An undecomino in the magnetic field B = 2

· ■ ■ ·
■ ■ ■ ·
■ ■ ■ ■
■ ■ · ·

These unit squares have the origin at the picture's lower left corner. Bound the lowest eigenvalue λ₁ of the continuum (−i∇ − A)², with curl A = B and hard walls.

Bounds, including that on |A|, are rounded outwards (lower ones down, upper ones up). Percentages come from the printed bounds.

The flux is 2×11/2π = 3.50 quanta. Take A = B(−0.5y + 0.9, 0.5x − 0.9).

hull corner | A/B | squared
(3, 4) | (−1.1, 0.6) | 1.57
(1, 4) | (−1.1, −0.4) | 1.37
(0, 3) | (−0.6, −0.9) | 1.17
(0, 0) | (0.9, −0.9) | 1.62
(2, 0) | (0.9, 0.1) | 0.82
(4, 1) | (0.4, 1.1) | 1.37
(4, 2) | (−0.1, 1.1) | 1.22

So |A| ≤ 1.28B, and by the triangle inequality no √λₙ moves faster than 1.28 per unit of B. If the bound so carried for level n exceeds Ritz value n − 1, Lehmann–Goerisch restores tight lower bounds below n. Each step thus spends at least one level. At B = 0, where Lehmann–Goerisch starts the chain from Liu's bound on a higher level, 2.2902 ≤ λ₁ ≤ 2.2905. Each row carries one bound to the next field, checks it against the Ritz value below it, and encloses λ₁ there.

at the old B | new B | carried bound | Ritz | λ₁
λ₂₇ ≥ 40.50 | 0.12 | (√40.50 − 0.1536)² ≥ 38.56 | λ₂₆ ≤ 37.81 | 2.292 to 2.293
λ₂₅ ≥ 36.90 | 0.16 | (√36.90 − 0.0512)² ≥ 36.28 | λ₂₄ ≤ 35.58 | 2.293 to 2.294
λ₂₄ ≥ 35.34 | 0.24 | (√35.34 − 0.1024)² ≥ 34.13 | λ₂₃ ≤ 33.49 | 2.298 to 2.299
λ₂₂ ≥ 32.59 | 0.34 | (√32.59 − 0.128)² ≥ 31.14 | λ₂₁ ≤ 30.67 | 2.306 to 2.307
λ₂₀ ≥ 29.87 | 0.44 | (√29.87 − 0.128)² ≥ 28.48 | λ₁₉ ≤ 28.00 | 2.316 to 2.318
λ₁₉ ≥ 27.83 | 0.48 | (√27.83 − 0.0512)² ≥ 27.29 | λ₁₈ ≤ 27.00 | 2.321 to 2.323
λ₁₈ ≥ 26.81 | 0.52 | (√26.81 − 0.0512)² ≥ 26.28 | λ₁₇ ≤ 25.81 | 2.327 to 2.328
λ₁₆ ≥ 25.42 | 0.68 | (√25.42 − 0.2048)² ≥ 23.39 | λ₁₅ ≤ 23.07 | 2.353 to 2.354
λ₁₅ ≥ 22.94 | 0.76 | (√22.94 − 0.1024)² ≥ 21.96 | λ₁₄ ≤ 21.67 | 2.369 to 2.370
λ₁₄ ≥ 21.60 | 0.88 | (√21.60 − 0.1536)² ≥ 20.19 | λ₁₃ ≤ 19.94 | 2.395 to 2.397
λ₁₃ ≥ 19.87 | 0.92 | (√19.87 − 0.0512)² ≥ 19.41 | λ₁₂ ≤ 19.15 | 2.405 to 2.406
λ₁₂ ≥ 19.07 | 1 | (√19.07 − 0.1024)² ≥ 18.18 | λ₁₁ ≤ 18.10 | 2.426 to 2.427
λ₁₁ ≥ 18.00 | 1.2 | (√18.00 − 0.256)² ≥ 15.89 | λ₁₀ ≤ 15.75 | 2.485 to 2.486
λ₁₀ ≥ 15.66 | 1.28 | (√15.66 − 0.1024)² ≥ 14.86 | λ₉ ≤ 14.63 | 2.512 to 2.513
λ₉ ≥ 14.60 | 1.36 | (√14.60 − 0.1024)² ≥ 13.82 | λ₈ ≤ 13.64 | 2.540 to 2.541
λ₈ ≥ 13.60 | 1.5 | (√13.60 − 0.1792)² ≥ 12.31 | λ₇ ≤ 12.20 | 2.593 to 2.594
λ₇ ≥ 12.15 | 1.66 | (√12.15 − 0.2048)² ≥ 10.76 | λ₆ ≤ 10.55 | 2.659 to 2.661
λ₆ ≥ 10.51 | 1.72 | (√10.51 − 0.0768)² ≥ 10.01 | λ₅ ≤ 9.856 | 2.686 to 2.687
λ₅ ≥ 9.807 | 1.98 | (√9.807 − 0.3328)² ≥ 7.833 | λ₄ ≤ 7.707 | 2.810 to 2.811
λ₄ ≥ 7.686 | 2 | (√7.686 − 0.0256)² ≥ 7.544 | λ₃ ≤ 6.119 | 2.82072 to 2.82105

After 20 steps with 1381 quintic functions (9.0 s), 2.82072 ≤ λ₁ ≤ 2.82105, a width of 0.062% of the magnetic shift, which is about 2.82105 − 2.2902 = 0.53085. Also 4.207 ≤ λ₂ ≤ 4.209 and 6.117 ≤ λ₃ ≤ 6.119. The Landau bound λ₁ ≥ B reaches 71% of λ₁, and the diamagnetic bound, which is the field-free 2.2902, reaches 81%. Uncertified, the field-free state has the position covariance C ≈ [0.302, 0.115; 0.115, 0.379], so its shift B² det C/tr C ≈ 0.595 in the best linear gauge is 1.12 times the true one.